Temple and Schur bounds for Fe₄Mo as a sulfide-bridged cubane with a dangling site

Sites 1, 2, 5 are Fe²⁺ (s = 2); site 3 is Fe³⁺ (s = 5/2); site 4 is Mo³⁺ (s = 3/2). H = Σ J Sᵢ·Sⱼ over 7 bonds (model values, cm⁻¹):
J = 230 on 1–3
J = 200 on 1–4, 2–3, 2–4, 3–4
J = 170 on 4–5
J = 100 on 1–2
Bound E(S), the lowest energy of total spin S, and find the ground state's spin.

Bounds are rounded outwards (lower ones down, upper ones up), and the squared elements w and the terms of Schur's sum are rounded up. Errors and differences come from the printed numbers.

With S(…) summing spins, H is H₀ = 100 S₁·S₂ + 200 S(1,2)·S₃ + 200 S(1,2,3,5)·S₄ plus V = 30 S₁·S₃ − 30 S₄·S₅. If S(1,2), S(1,2,3) and S(1,2,3,5) have spins a, b and c, H₀ has Kambe's levels ε = −50 a(a+1) + 100 b(b+1) − 100 c(c+1) + 100 S(S+1) − 1850. Piece by piece,
  30 S₁·S₃ ≥ −30×2×(5/2 + 1) = −210
  −30 S₄·S₅ ≥ −30×(3/2)×2 = −90
So V ≥ −210 − 90 = −300.

By Weyl, a sector's nth level is at least its nth ε − 300; ρ is this bound for n = 2. Its first Kambe state has ⟨H⟩ = η ≥ E, where each bond of V adds J × projection factors × the dot product of the groups it joins. V's squared elements w to other states follow from 6j symbols, and only nonzero ones are listed. Temple gives E ≥ η − Σw/(ρ − η) if η < ρ. The Schur complement gives E ≥ L if L < ρ and Σ w/(ε − 300 − L) ≤ η − L.

S = 2, 60 multiplets: (a, b, c) = (4, 3/2, 7/2) at ε = −3450, (3, 3/2, 7/2) at −3050, (4, 5/2, 7/2) at −2950, (4, 3/2, 5/2) at −2750, …
  η = −3450 + 30×(1/2)×(−25/2) − 30×(4/7)×(−27/4) = −49305/14, between −3521.786 and −3521.785, and ρ = −3350.
  To (3, 3/2, 7/2) at −3050: w = 30²×135/112 < 1085
  To (4, 3/2, 5/2) at −2750: w = 30²×48/49 < 881.7
  Temple: E ≥ −3521.786 − 1966.7/171.785 ≥ −3533.24.
  Schur: L = −3529.67 works, as 1085/179.67 + 881.7/479.67 ≤ 6.039 + 1.839 = 7.878 ≤ 7.884.

S = 3, 66 multiplets: (a, b, c) = (4, 5/2, 9/2) at ε = −3250, (4, 3/2, 7/2) at −2850, (3, 5/2, 9/2) at −2850, (2, 5/2, 9/2) at −2550, …
  η = −3250 + 30×(1/2)×(−10) − 30×(4/9)×(−33/4) = −3290, and ρ = −3150.
  To (3, 5/2, 9/2) at −2850: w = 30²×20/7 < 2571.5
  To (4, 5/2, 7/2) at −2350: w = 30²×25/18 = 1250
  Temple: E ≥ −3290 − 3821.5/140 ≥ −3317.30.
  Schur: L = −3308.16 works, as 2571.5/158.16 + 1250/658.16 ≤ 16.2589 + 1.8993 = 18.1582 ≤ 18.16.

S = 1, 42 multiplets: (a, b, c) = (4, 3/2, 5/2) at ε = −3150, (3, 1/2, 5/2) at −3050, (2, 1/2, 5/2) at −2750, (3, 3/2, 5/2) at −2750, …
  η = −3150 + 30×(1/2)×(−25/2) − 30×(22/35)×(−21/4) = −3238.5, and ρ = −3350.
  To (3, 3/2, 5/2) at −2750: w = 30²×135/112 < 1085
  To (4, 3/2, 3/2) at −2650: w = 30²×63/50 = 1134
  Temple fails, as η ≥ ρ.
  Schur: L = −3350.01 works, as 1085/300.01 + 1134/400.01 ≤ 3.617 + 2.835 = 6.452 ≤ 111.51. Only L < ρ stops L from rising, although V doesn't couple the first state to the second.

Diagonalization certifies −3525.5209 ≤ E(2) ≤ −3525.5208. Errors from that upper end, relative to η − E ≈ −3521.785 + 3525.5208 = 3.7358, with Schur and Ritz keeping the lowest Kambe states exactly:
  Weyl: ≥ −3750 (6009%)
  Temple: ≥ −3533.24 (207%)
  1 state: ≥ −3529.67 (111%), ≤ −3521.785 (100%)
  2 to 3 states: ≥ −3526.02 (13%), ≤ −3524.13 (37%)
  5 states: ≥ −3525.5247 (0.10%), ≤ −3525.503 (0.48%)
  10 states: ≥ −3525.5215 (0.019%), ≤ −3525.5156 (0.14%)
Second-order perturbation theory, −3521.785 − 1085/400 − 881.7/700 ≈ −3525.76, is too low by 6.4% of η − E.

For other spins Weyl gives E(0) ≥ −3150 from (4, 3/2, 3/2), E(4) ≥ −3150 from (4, 7/2, 11/2), E(5) ≥ −2550 from (4, 9/2, 13/2), and no less for the rest. So S = 2 is lowest, by between −3350.01 + 3525.5208 = 175.5108 and −3290 + 3525.5209 = 235.5209 cm⁻¹.